O(3) quantum rotors on the strained honeycomb lattice

Each site of the infinite strained honeycomb lattice (zigzag chains, joined by vertical bonds) has a unit vector n with 3 components, whose squared angular momentum L² has levels l(l + 1). A site has 2 zigzag bonds and 1 vertical bond.
H = ½ Σ L_i² − (2/3) Σ_zigzag n_i·n_j − (1/6) Σ_vertical n_i·n_j.
Bound the ground-state energy per site, e.

Bounds are rounded outwards (lower ones down, upper ones up). Gaps come from the printed bounds.

Write the coupling as −¾n·γn, where the matrix γ has 4/9 on zigzag bonds and 1/9 on vertical bonds. Then −1 ≤ γ ≤ 1, and dropping L² gives e ≥ −3/4. Next give each bond the share |γ_ij| of its ends' kinetic energy. Its ground state is rotation invariant, and there it is |γ_ij| times the pendulum L² − (3/2) cos θ, with cos θ = n_i·n_j, which is tridiagonal on the zonal harmonics C_l, since cos θ C_l = ((l + 1)C_(l+1) + l C_(l−1))/(2l + 1). Its off-diagonal entries are negative, so putting any positive numbers in place of the C_l bounds it by the least ratio of a row's value to its C_l. Successive ratios C_l/C_(l−1) = 0.224, 0.0955, 0.0561, 1, 1, … give at least −0.3362. The shares add up to ½ per site, so e ≥ −0.169.

Completing a square gives L_i² ≥ div F_i − F_i² for any tangent field F_i. For a matrix B = b(γ), let F_i be the part of (Bn)_i tangent to the sphere, and s = n_i·(Bn)_i. Then L_i² ≥ 2(B_ii − s) + s² − (Bn)_i², and s² − 2s ≥ −1. What is left of H is a quadratic form in unit vectors, which its extreme eigenvalue bounds, so
e ≥ tr b − 1/2 − ½ max(b² + (3/2)γ),
with the trace taken per site and the maximum over −1 ≤ γ ≤ 1. Closed walks, with steps u = 4/9 and v = 1/9, give tr γ² = 2u² + v² = 11/27, tr γ⁴ = 6u⁴ + 8u²v² + v⁴ = 185/729 and tr γ⁶ = 20u⁶ + 54u⁴v² + 18u²v⁴ + v⁶ ≈ 0.181, while tr γ = tr γ³ = tr γ⁵ = 0.
b = 1.273 − 0.589γ has tr b = 1.273 and b² + (3/2)γ = 1.620529 + 0.000406γ + 0.346921γ² ≤ 1.9679, so e ≥ −0.211.
b = 1.324 − 0.62γ − 0.168γ² has tr b ≈ 1.25556 and b² + (3/2)γ = 1.752976 − 0.14176γ − 0.060464γ² + 0.20832γ³ + 0.028224γ⁴ ≤ 1.7874, so e ≥ −0.139.
b = 1.311 − 0.572γ − 0.18γ² − 0.091γ³ has tr b ≈ 1.23767 and b² + (3/2)γ = 1.718721 + 0.000216γ − 0.144776γ² − 0.032682γ³ + 0.136504γ⁴ + 0.03276γ⁵ + 0.008281γ⁶ ≤ 1.7191, so e ≥ −0.122.
The spherical model's b = √(1.603 − (3/2)γ) has tr b ≥ 1.1938 by Gauss quadrature, so e ≥ −0.108.

From above, independent rotors with |ψ|² = exp(κ cos θ) have ⟨cos θ⟩ = m(κ) = coth κ − 1/κ and energy ¼κm − ¾m². No κ that was tried goes below 0. Let h = (3/2)γn. The Jastrow state |ψ|² = exp(½β Σ n·h) has, by parts, the energy (¼β − ½)⟨n·h⟩. Take β = 0.89. Given the neighbours, n·h has the mean |h|m(β|h|). As m(x)/x falls, |h| ≤ 3/2, and ⟨h²⟩ ≥ 11/12 by Griffiths' inequality, ⟨n·h⟩ ≥ (11/18)m(1.335) ≥ 0.2442, and e ≤ −0.067.

The table collects the lower bounds, by the degree of b. Gaps to −0.067 are relative to the best trial state's |e|, 0.067.
method | e ≥ | gap | seconds
single bonds | −0.169 | 152% | –
degree 1 | −0.211 | 215% | 0.006
degree 2 | −0.139 | 107% | 0.005
degree 3 | −0.122 | 82% | 0.01
degree 5 | −0.111 | 66% | 0.01
degree 8 | −0.109 | 63% | 0.02
square root | −0.108 | 61% | 0.09
So −0.108 ≤ e ≤ −0.067. Second-order perturbation theory gives −(4/9 + 1/2 × 1/36)/6 ≈ −0.076, which isn't excluded. Spin waves give −3/4 + 1.139 ≈ 0.39, above a trial state.

With the coupling scaled, and the better lower bound's gap relative to the size of the upper bound:
factor | e ≥ (bonds) | e ≥ (square root) | e ≤ | state | gap
1/8 | −0.00293 | −0.00179 | −0.00119 | Jastrow | 50%
1/4 | −0.01164 | −0.00713 | −0.00473 | Jastrow | 51%
1/2 | −0.0455 | −0.0282 | −0.0184 | Jastrow | 53%
2 | −0.548 | −0.390 | −0.220 | Jastrow | 77%
4 | −1.533 | −1.223 | −0.943 | product | 30%
16 | −8.80 | −7.95 | −7.48 | product | 6.3%